The magnetization curve of the spin-(1, ½, ½, 1) Heisenberg chain of linked tetrahedra

Each cell n ∈ ℤ has spins aₙ, bₙ, cₙ and dₙ of lengths 1, ½, ½ and 1 (ħ = 1), and

H = H₀ − h Sᶻ_total, with H₀ = Σₙ [aₙ·bₙ + aₙ·cₙ + aₙ·dₙ + bₙ·cₙ + bₙ·dₙ + cₙ·dₙ + 1.5 dₙ·aₙ₊₁].

Bound M, the ground state's Sᶻ per cell, for h ≥ 0.

Bounds on energies, M and h are rounded outwards (lower ones down, upper ones up). Widths come from the printed bounds.

Let e(h) be the ground-state energy per cell. At h = 4, the translates of

K = a₂·b₂ + a₂·c₂ + a₂·d₂ + b₂·c₂ + b₂·d₂ + c₂·d₂ + 0.75 d₁·a₂ + 0.75 d₂·a₃ − 3.25 aᶻ₂ − 0.75 aᶻ₃ − 4 bᶻ₂ − 4 cᶻ₂ − 0.75 dᶻ₁ − 3.25 dᶻ₂

add up to H. The lowest sectors of K begin at −8.387 for total Sᶻ = 1 (61 states), −8.663 for 2 (40), −8.711 for 3 (19) and −8.291 for 4 (6). So e(4) ≥ −8.711.

Below, L ≤ e comes in the same way from clusters of up to nine spins, with optimized weights. These are separate certificates, which are not printed, and L(4) = −8.631 improves on the bound from K. A matrix-product state with ⟨H₀⟩ ≤ ε and magnetization m (both rounded safely) gives e ≤ U = ε − hm, rounded up. Reversing all spins shows that M ≥ 0 for h > 0. A ground state at h is a trial state at h′, so (h′ − h)M ≤ U(h) − L(h′), and the best h′ on each side gives the last column. A cluster certificate proves M = 3 for h > 6.001.

h | ε | m | U | L | proved M
0 | −4.2904 | 0 | −4.2904 | −4.389 | within ±0.30
0.5 | −4.1838 | 0.2534 | −4.3105 | −4.439 | 0 to 0.74
1 | −3.774 | 0.7889 | −4.5629 | −4.676 | 0.24 to 1.11
1.5 | −3.5416 | 1 | −5.0416 | −5.135 | 0.73 to 1.23
2 | −3.3821 | 1.0842 | −5.5505 | −5.664 | 0.87 to 1.40
2.5 | −2.9447 | 1.2779 | −6.1394 | −6.262 | 1.00 to 1.60
3 | −2.3551 | 1.4922 | −6.8317 | −6.946 | 1.16 to 1.80
3.5 | −1.6225 | 1.7174 | −7.6334 | −7.732 | 1.37 to 2.00
4 | −0.5559 | 2 | −8.5559 | −8.631 | 1.64 to 2.18
4.5 | −0.0923 | 2.1047 | −9.5634 | −9.643 | 1.86 to 2.35
5 | 1.0039 | 2.336 | −10.6761 | −10.737 | 2.06 to 2.55
5.5 | 2.1465 | 2.5535 | −11.8977 | −11.951 | 2.32 to 2.71
6 | 4.75 | 2.99999 | −13.24994 | −13.25001 | 2.59 to 3
6.5 | 4.75 | 3 | −14.75 | −14.75 | 3

The trial magnetization rises at every step of this grid until it saturates.

At h = 3, the rows 2 and 4 give (−5.664 + 6.8317)/1 ≤ M ≤ (−6.8317 + 8.631)/1. That interval depends on the cluster (a run of sites in the order a₁, b₁, c₁, d₁, a₂, …) as follows. The row d₁…a₃ beats the −8.711 of K on the same cluster, because K has simple weights in place of the optimal ones.

best of up to three clusters of each length, by the sum of both L | L(2) | L(4) | M(3) | width, as a part of saturation | time
a₁…a₂ | −5.898 | −8.812 | 0.93 to 1.99 | 35% | 0.09 s
d₁…a₃ | −5.758 | −8.706 | 1.07 to 1.88 | 27% | 0.1 s
c₁…a₃ | −5.758 | −8.706 | 1.07 to 1.88 | 27% | 0.3 s
a₁…d₂ | −5.733 | −8.685 | 1.09 to 1.86 | 26% | 0.4 s
first table (up to 9 spins) | −5.664 | −8.631 | 1.16 to 1.80 | 21% | 1 s

The rounded table can't prove an exactly flat plateau, but it limits how wide one can be. A state of magnetization M has ⟨H₀⟩ ≥ L + hM for every row of the first table. To be a ground state it must lie at or below every trial energy, which is possible only between the fields listed here for chosen values of M.

M | ⟨H₀⟩ ≥ | lowest h | highest h
0 | −4.389 | 0 | (−3.774 + 4.389)/0.7889 ≤ 0.78
1 | −3.635 | (−3.635 + 4.1838)/(1 − 0.2534) ≥ 0.73 | (−2.9447 + 3.635)/(1.2779 − 1) ≤ 2.49
2 | −0.631 | (−0.631 + 1.6225)/(2 − 1.7174) ≥ 3.50 | (1.0039 + 0.631)/(2.336 − 2) ≤ 4.87